Casimir inequalities for a spin-(1, ½, ½, 1) Heisenberg strip with four sites, one square and two pendant spins per cell

Each cell n ∈ ℤ has spins aₙ, bₙ, cₙ and dₙ of lengths 1, ½, ½ and 1 (ħ = 1), and

H = Σₙ [aₙ·bₙ + cₙ·dₙ + bₙ·cₙ + bₙ·bₙ₊₁ + cₙ·cₙ₊₁].

Bound the ground-state energy per cell, e, in exact rationals by adding angular momenta.

Bounds and percentage ranges are rounded outwards (lower ends down, upper ends up), but a fraction's decimal after ≈ is rounded to the nearest. The gap and percentages come from the printed bounds.

Averaged over n, let x = ⟨aₙ·bₙ + cₙ·dₙ⟩/2, y = ⟨bₙ·cₙ⟩ and z = ⟨bₙ·bₙ₊₁ + cₙ·cₙ₊₁⟩/2, so that e = 2x + y + 2z. A block here is two groups of spins, with one coupling inside each and one between them. The pairs in a group of total length A add up to [A(A + 1) − Σs(s + 1)]/2, and groups of lengths A ≥ B have a scalar product in [−B(A + 1), AB]. A block's lowest level, averaged over its images under the lattice's symmetries, is a linear inequality on the means, and a linear program combines these.

Single bonds give x ≥ −1, y ≥ −3/4 and z ≥ −3/4, so e ≥ −2 − 3/4 − 3/2 = −17/4 = −4.25.

Blocks of three spins:
- b₁·(a₁ + c₁) ≥ −½×(3/2 + 1), so x + y ≥ −5/4 (the last optimum had −7/4).
- b₂·(b₁ + a₂) ≥ −½×(3/2 + 1), so x + z ≥ −5/4 (was −7/4).
- b₁·(c₁ + b₂) ≥ −½×(1 + 1), so y + z ≥ −1 (was −3/2).
Then e = (1/2)(x + y) + (3/2)(x + z) + (1/2)(y + z) ≥ −5/8 − 15/8 − 1/2 = −3. An optimal point is x = −3/4, y = −1/2, z = −1/2.

Blocks of four spins:
- b₂·(b₁ + a₂ + b₃) ≥ −½×(2 + 1), so x + 2z ≥ −3/2 (was −7/4).
Then e = (x + y) + (x + 2z) ≥ −5/4 − 3/2 = −11/4 = −2.75. An optimal point is x = −1, y = −1/4, z = −1/4. Such blocks of five or six gain nothing in x, y and z alone.

All two-group blocks of up to six among nine consecutive spins (ordered a₁, b₁, c₁, d₁, a₂, …), with 16 unknowns, stay at −11/4.

From above, take products of blocks in which two groups at full length are coupled to their least total spin. The projection theorem gives the moments, and a bond between blocks has their product. Periods of 1 and 2 cells were searched.
- Single spins, repeated every two cells: point a₁, c₁, b₂, d₂ up and b₁, d₁, a₂, c₂ down. Then x = −1/2, y = −1/4 and z = −1/4, so e ≤ −7/4 = −1.75.
- Pairs, repeated every two cells: couple a₁ with b₁ to total spin ½, pointing up, so that ⟨a₁·b₁⟩ = −1, ⟨aᶻ₁⟩ = 2/3 and ⟨bᶻ₁⟩ = −1/6; likewise d₁ with c₁, pointing down; likewise a₂ with b₂, pointing down; likewise d₂ with c₂, pointing up. Then x = −1, y = −1/36 and z = −1/36, so e ≤ −25/12 ≈ −2.0833.
- Up to five spins: nothing lower was found.

Numerically, locally translation-invariant density matrices on 9 spins certify e ≥ −2.531 (1 s for the best cluster tried), and a matrix-product state of bond dimension 32 certifies e ≤ −2.415 (2 s). The gap between the rational bounds −11/4 and −25/12 is 0.667, about 28% of |e| ≈ 2.415. By the numerical bounds, the rational lower bound's own error is 32 to 51% of that gap.

The matrix-product state has x = −0.860, y = −0.240 and z = −0.227 (uncertified). Its excess over −11/4, which includes its own error, is the sum of each inequality's slack times its multiplier:

inequality | slack | multiplier | product
x + y ≥ −5/4 | 0.150 | 1 | 0.150
x + 2z ≥ −3/2 | 0.186 | 1 | 0.186

These products, from the rounded means, add up to 0.336.

With coupling J on the z bonds, e = 2x + y + 2Jz. Other blocks then matter too:
- b₁·(a₁ + c₁ + b₂) ≥ −½×(2 + 1), so x + y + z ≥ −3/2.
- b₂·(b₁ + a₂ + c₂ + b₃) ≥ −½×(5/2 + 1), so x + y + 2z ≥ −7/4.
- b₂·(b₁ + b₃) ≥ −½×(1 + 1), so z ≥ −1/2.

J | optimal x, y, z | e ≥
0 to 2 | −1, −1/4, −1/4 | −9/4 − (1/2)J
2 to 4 | −1/2, −1/4, −1/2 | −5/4 − J